An image state outside a metal in a pressing field and a parallel magnetic field

The image charge is 1, so v = 0.25/z. In atomic units H = −½ d²/dz² + V on the continuum z > 0, with a hard wall at 0 and V = −v + 0.001z + 0.00005z², for B = 0.01 and an orbit centred on the wall. Enclose E, the lowest level.

Bounds are rounded outwards (lower ones down, upper ones up), and coefficients so as to lower each tangent and raise the parabola. Gaps and percentages come from the printed numbers.

Since V ≥ −0.25/z, the Coulomb level with no nodes, n = 1, gives E ≥ −0.25²/(2·1²) = −1/32. V is convex in 1/z, so it lies above its tangent at z = 3.7, 0.00945 − 0.2688/z. Hence E ≥ 0.00945 − 0.2688²/(2·1²) ≥ −0.02668. V is concave in z², so it lies below the parabola −0.05262 + 0.0005403z² that touches at z = 6.7. Its frequency is ω = √0.0010806, so E ≤ −0.05262 + 1.5ω ≤ −0.00331.

The positive function ψ = z (z + 290)^(464) exp(−1.85z) has
  Hψ/ψ = V − 1.71125 + 0.25/z + 860/(z + 290) − 107416/(z + 290)².
Interval arithmetic shows that this exceeds −0.0242 everywhere, so by Barta's theorem E does too.
Some values, each from the unrounded v:
z | V | tangent | parabola | Hψ/ψ
0.2 | −1.25 | −1.33 | −0.0526 | −0.0231
0.5 | −0.499 | −0.528 | −0.0525 | −0.0232
1 | −0.249 | −0.259 | −0.0521 | −0.0234
3 | −0.0799 | −0.0802 | −0.0478 | −0.0239
4 | −0.0577 | −0.0578 | −0.0440 | −0.0240
5 | −0.0438 | −0.0443 | −0.0391 | −0.0241
8 | −0.0201 | −0.0242 | −0.0180 | −0.0237
10 | −0.0100 | −0.0174 | 0.00141 | −0.0231
30 | 0.0667 | 4.90e-4 | 0.434 | 0.00227

Temple's E ≥ ⟨H⟩ − variance/(ρ − ⟨H⟩) needs a floor ρ under all but one level. The tangent at z = 9.5, with n = 2, gives 0.03253 − 0.426²/(2·2²) ≥ 0.00984. That is used as ρ. The trial φ = z (1 + 0.1z)exp(−0.35z) has Hφ = z (−0.01625 − 0.006125z)exp(−0.35z) + (V + 0.25/z)φ, so ⟨H⟩ ≈ 0.03984223 − 0.07050971 + 0.00520111 + 0.00177135 = −0.02369502, the first term being kinetic, with variance 3.73e-6. Subtracting 3.73e-6/0.0335 gives E ≥ −0.02381.

Lehmann's and Ritz's bounds from z (1 + (α − 0.25)z)exp(−αz), with a geometric sequence of α chosen afresh in each row. The moments (uncertified) are Ritz's, and the variance is that of the mixture with the highest Temple bound. Gaps are relative to the last ⟨v⟩.
functions | first α | ratio | ⟨z⟩ | ⟨v⟩ | variance | lower | upper | gap/⟨v⟩ | seconds, given the α
1 | 0.35 | – | 5.20 | 0.0705 | 3.7e-6 | −0.02381 | −0.02369 | 0.0017 | 0.007
2 | 0.24 | 1.2 | 5.20 | 0.0699 | 7.0e-7 | −0.023741 | −0.023723 | 2.6e-4 | 0.01
3 | 0.28 | 1.2 | 5.19 | 0.0700 | 9.8e-8 | −0.0237313 | −0.0237285 | 4.0e-5 | 0.01
5 | 0.2 | 1.3 | 5.18 | 0.0699 | 1.1e-8 | −0.02372976 | −0.02372943 | 4.7e-6 | 0.02
8 | 0.2 | 1.2 | 5.18 | 0.0699 | 1.8e-10 | −0.0237295180 | −0.0237295128 | 7.4e-8 | 0.02

So −0.0237295180 ≤ E ≤ −0.0237295128. Half of the variance comes from z < 5.5 with one function, and from z < 33 with 8. Relative to ⟨v⟩, the earlier lower bounds fall short of the best upper one by 11% (Coulomb), 4.2% (tangent) and 0.67% (Barta).

Varying the pressing field:
the pressing field | tangent | parabola | lower | upper
0.00035 | −0.02913 | −0.0079 | −0.027167 | −0.027166
0.0007 | −0.0278 | −0.0054 | −0.025299 | −0.025298
0.001 | −0.02668 | −0.00331 | −0.023730 | −0.023729
0.0014 | −0.02522 | −0.00062 | −0.021680 | −0.021679
0.0028 | −0.02022 | 0.0082 | −0.014816 | −0.014815